Moment hierarchy for the spin-1/2 anisotropic XY model on the J₁–J₂–J₃ honeycomb lattice, J = (1, 1, 0.4), η = 0.5

Spins 1/2 with Pauli matrices X, Y, Z sit on the infinite J₁–J₂–J₃ honeycomb lattice. Its 2D cell has two sites (A1, A2), and A2(−1,0) is A2 shifted by (−1,0) cells. Each cell's twelve bonds form three symmetry classes:
class 1, J₁ = 1: A1–A2, A1–A2(−1,0), A1–A2(0,−1) (first neighbours, making a connected net)
class 2, J₂ = 1: A1–A1(1,0), A1–A1(0,1), A1–A1(1,−1), A2–A2(1,0), A2–A2(0,1), A2–A2(1,−1) (second neighbours, making separate nets)
class 3, J₃ = 0.4: A1–A2(1,−1), A1–A2(−1,1), A1–A2(−1,−1) (third neighbours, making separate nets)
H = Σ J (XᵢXⱼ + η YᵢYⱼ) counts each bond once, with η = 0.5. Bound the ground-state energy per site, e.

Bounds and proved ranges are rounded outwards (lower ends down, upper ends up). Gaps and percentages come from the printed numbers.

Let x₁, x₂, x₃ be the means of ⟨XX⟩ over each class and y₁, y₂, y₃ those of ⟨YY⟩ over each class. Then e = 1.5 x₁ + 3x₂ + 0.6 x₃ + 0.75 y₁ + 1.5 y₂ + 0.3 y₃. One bond splits into blocks with ZZ = −1 and 1, with levels −1.5, 1.5, −0.5, 0.5 in classes 1 and 2; −0.6, 0.6, −0.2, 0.2 in class 3. Term by term, e ≥ −(9/2) × 1.5 − (3/2) × 0.6 = −7.6500.

Any state bounds e from above. These repeat a unit along the given cell vectors, perhaps with commuting or disjoint gates on top, so that interval arithmetic can evaluate them on the infinite lattice.
optimized unit | repeated by | e ≤
eight unentangled spins | (2,−2) (1,1) | −1.3 + 10⁻⁶
eight spins with 48 commuting gates exp(−iθSᶻSᶻ), one a bond, in local axes | (2,−2) (1,1) | −1.3965
one 16-site cluster | (3,−2) (1,2) | −1.3705
one 16-site cluster joined by three 4-site gates | (3,−2) (1,2) | −1.3887

The matrix ⟨P†Q⟩ over any list of operators is positive semidefinite in every state. A ground state averaged over symmetries keeps its energy, so entries can be equated under translations and 12 point operations, and many vanish or coincide by spin symmetries and time reversal. Optimizing over the remaining entries, or moments, is a semidefinite program, whose dual certificate is verified in interval arithmetic. The list is centred on A1, with 1 included, and reach is the sum of an operator's sites' distances from the centre, in bonds. For example, with A1, A2, A1(1,0), A2(1,−1) as sites 0 to 3, the matrix's real part includes
P \ Q | X₀ | X₁ | X₂ | iZ₀Y₂ | iZ₀Y₃
X₀ | 1 | x₁ | x₂ | y₂ | y₃
X₁ | x₁ | 1 | x₁ | 0 | 0
X₂ | x₂ | x₁ | 1 | −⟨Z₀Z₂⟩ | 0
iZ₀Y₂ | y₂ | 0 | −⟨Z₀Z₂⟩ | 1 | y₁
iZ₀Y₃ | y₃ | 0 | 0 | y₁ | 1

rung | operators added (how many) | moments | e ≥ | relative gap to −1.3965 | seconds
1 | X, Y, Z to reach 1 (39); H's own bond strings to reach 1 (24) | 21 | −1.8393 | 32% | <0.1
2 | X, Y, Z to reach 5 (543); H's own bond strings to reach 2 (90) | 486 | −1.7088 | 22% | 2
3 | other Pauli strings on bonds to reach 2 (315) | 1185 | −1.5269 | 9.3% | 7
4 | X, Y, Z to reach 6 (759); H's own bond strings to reach 4 (330); other Pauli strings on bonds to reach 3 (777) | 4430 | −1.5240 | 9.1% | 67

Starting from rung 3's −1.5269, each group of operators is either dropped or extended by one shell, and the extensions' gains were used to choose rung 4:
operators | e ≥ if dropped | next reach (how many) | moments | e ≥ if extended
X, Y, Z | −1.6681 | 6 (759) | 1296 | −1.5249
H's own bond strings | −1.6235 | 3 (222) | 1879 | −1.5269
other Pauli strings on bonds | −1.7088 | 3 (777) | 2983 | −1.5254
Dropping other Pauli strings on bonds costs most, 0.1819 or 139% of that rung's gap. Of the extensions that were run, that of X, Y, Z gains most, 0.002 or 1.5% of that rung's gap.

Rung 4 raises the −7.6500 found by hand to −1.5240, with a separate certificate that isn't printed. So −1.5240 ≤ e ≤ −1.3965, which is 0.0965 to 0.2240 below the unentangled state's −1.3. Diagonalizing 16 sites with periods (3,−2) (1,2) gives an uncertified −1.3993. Minimizing and maximizing a mean under rung 3 and e ≤ −1.3965 bounds it too.
symmetry-averaged mean | rung 4, uncertified | best trial state | proved range
x₁ | −0.181 | −0.315 | −0.349 to 0.160
x₂ | −0.328 | −0.317 | −0.334 to −0.216
x₃ | 0.150 | 0.310 | not run
y₁ | −0.120 | −0.061 | not run
y₂ | −0.183 | −0.076 | not run
y₃ | 0.020 | 0.0002 | −0.446 to 0.386
XX on A1–A2(1,0) (2 steps) | 0.136 | not run | −0.132 to 0.347
XX on A1–A1(1,1) (2 steps) | 0.473 | not run | −0.078 to 0.934
XX on A1–A2(1,1) (3 steps) | −0.444 | not run | −0.981 to 0.481
XX on A1–A2(2,0) (3 steps) | 0.211 | not run | not run
XX on A1–A2(2,1) (4 steps) | 0.258 | not run | not run

At other values of η, rung 3 and a state with commuting gates, its repeating unit and angles chosen afresh for each row, give these bounds, beside some of the rung's uncertified means:
η | e ≥ | e ≤ | relative gap | y₁ | y₂ | y₃ | XX on A1–A2(1,0)
−0.1 | −1.3294 | −1.3066 | 1.7% | 0.21 | 0.15 | 0.11 | 0.24
0.1 | −1.3142 | −1.3053 | 0.68% | −0.07 | −0.05 | −0.01 | 0.31
0.3 | −1.3979 | −1.3403 | 4.3% | −0.12 | −0.12 | 0.004 | 0.21
0.7 | −1.6835 | −1.4168 | 19% | −0.11 | −0.23 | 0.03 | 0.10
0.9 | −1.8599 | −1.5606 | 19% | −0.10 | −0.27 | 0.05 | 0.08
1.3 | −2.2651 | −1.9022 | 19% | −0.12 | −0.31 | 0.09 | 0.07